Weighted cluster bounds for the periodic Anderson model on the honeycomb lattice at n = 1

Spin-½ electrons move on an infinite two-dimensional lattice with sites A and B in each cell. Each site i also has a second orbital, labelled i′. Each cell's bonds, with the far end's cell offset in brackets, are A–B, B–A(1,0), B–A(0,1). Each site has three bonds.

  H = −Σ_bonds t T_ij + Σ_sites [U₂ d_i′ − v T_ii′],

with T_ij = Σ_σ (c†_iσ c_jσ + h.c.), n_i = n_i↑ + n_i↓ and d_i = n_i↑ n_i↓. Here t = 1, U₂ = 4 and v = 0.75. There is n = 1 electron per site, and e is the ground-state energy per site. How well do clusters of 2 to 4 sites, and stars, bound e from below?

Bounds are rounded outwards (lower ones down, upper ones up), and levels are rounded down unless marked “about”. Unless stated otherwise, gaps and percentages come from the printed numbers.

Single bonds. Sharing each site's terms equally among its bonds writes H as a sum of two-site operators h.
  3 per cell: h = −T_12 − 0.25(T_11′ + T_22′) + (4/3)(d_1′ + d_2′). With N = 0 to 8 electrons the lowest levels are 0, −0.5 − 0.25√5 ≥ −1.0591, −2.1170, −2.1606, −2.1000, −1.2758, −0.1996, 1.5 − (1/12)√13 ≥ 1.1995 and 8/3.
A bond holds N = 2 on average, and that level lies on the levels' lower convex hull, so e ≥ 3/2 × [−2.117] = −3.1755.

Stars. Give each site its own terms, with μ = −0.5, and half of each of its bonds. Its neighbours then enter through a single orbital 2, with hopping ½√(Σt²).
  Σt² = 3 × 1², so h = −√0.75 T_12 − 0.75 T_11′ + 4 d_1′ + 0.5(n_1 + n_1′), with lowest levels 0, −0.8286, −1.6318, −1.2535, −0.4393, 1.3586 and 6 for N = 0 to 6.
So e ≥ [2 × (−1.6318) − 0.5 × 2]/2 = −2.1318.

Upper bounds come from trial states. Uncorrelated sites, filled at random so as to minimize just the on-site terms, have energy −0.75. A Hartree–Fock state with no appreciable local spins and about equal densities on all sites gives e ≤ −1.8816. Separate strips holding 13/15 of the bonds, in matrix-product states of bond dimension 50, give e ≤ −1.7387. A gap is the distance from a lower bound to −1.8816, relative to the energy −0.75 + 1.8816 = 1.1316 gained over the uncorrelated sites.

Anderson's clusters. Averaging a ground state over the lattice's symmetries keeps its energy and gives equivalent terms equal means. All sites are equivalent. So if a cluster operator h has the same total coefficient, for each type of term, as one cell of H − μ Σ (n_i + n_i′), then 2e − 2μ = ⟨h⟩, which is at least the lowest level λ of h over all sectors of particle number and Sᶻ. Each bound has its own best μ, and a cluster's means refer to a mixture of the lowest states of h with the right density. The table gives the lower bound on e when each total is shared equally, and when the shares are optimized. Sites are named by position, so B10 is site B of cell (1,0).
row | sites | shape | bonds | largest sector | equal weights | optimized | gap | seconds
(a) | A00 B00 A01 | path | 2 | 400 | −2.4787 | −2.4157 | 47% | 0.3
(b) | A00 B00 A01 A10 | star | 3 | 4900 | −2.1809 | −2.0824 | 18% | 7

Number the sites as listed, from 1. Row (a) has bonds 12 23. In its certificate, at μ = −0.65, h is the sum over rows of the coefficient times the average of the operators.
operators | equal share | mean at equal shares (uncertified) | optimized coefficient, rounded
T_ii′, total −1.5:
  T_11′, T_33′ | 2/3 | 0.70 | −0.85
  T_22′ | 1/3 | 0.42 | −0.65
d_i′, total 8:
  d_1′, d_3′ | 2/3 | 0.0008 | 2.14
  d_2′ | 1/3 | 0.0002 | 5.86
n_i, total 1.3:
  n_1, n_3 | 2/3 | 0.73 | 0.53
  n_2 | 1/3 | 0.96 | 0.77
n_i′, total 1.3:
  n_1′, n_3′ | 2/3 | 0.27 | 1.38
  n_2′ | 1/3 | 0.05 | −0.08
The terms that leave no choice add −3(T_12 + T_23)/2.
With 0, 1, 2, … electrons the lowest levels are about 0.00, −1.77, −3.535, −3.531, −3.527, −3.497, −2.74, −1.73, −0.02, 1.84, 4.38, 7.32, 13.20. The proved minimum gives e ≥ [−3.5353 − 0.65 × 2]/2 ≥ −2.4177. A separate certificate, not shown, has less rounded coefficients, and its own minimum over all particle numbers gives −2.4157. Equal weights let ⟨T_11′⟩ exceed ⟨T_22′⟩ by 0.28, and the optimum brings both to about 0.60.

Reweighting (a) gains 0.0630, or 11% of its gap at equal weights. By the unrounded bounds of separate runs, reweighting only n_i with n_i′ gives 91% of that gain, only T_ii′ gives 28% and only d_i′ gives 1%. Reweighting all but n_i with n_i′ gives 29%, all but T_ii′ gives 92% and all but d_i′ gives 99%.

The gap 0.5341 of (a) splits among the terms of H by the difference of their uncertified means:
term | coefficient per site | mean in the bound | in the best trial state | part of the gap
T_ii′ | −0.75 | 0.6002 | 0.6513 | −0.0383
T_ij | −1.5 | 1.3119 | 0.9408 | 0.5567
d_i′ | 4 | 0.0006 | 0.0045 | 0.0156
These approximate parts add up to 0.5340.

Result: −2.0824 ≤ e ≤ −1.8816, a gap of 18%. The lower bound comes from row (b), by a separate certificate that is not shown.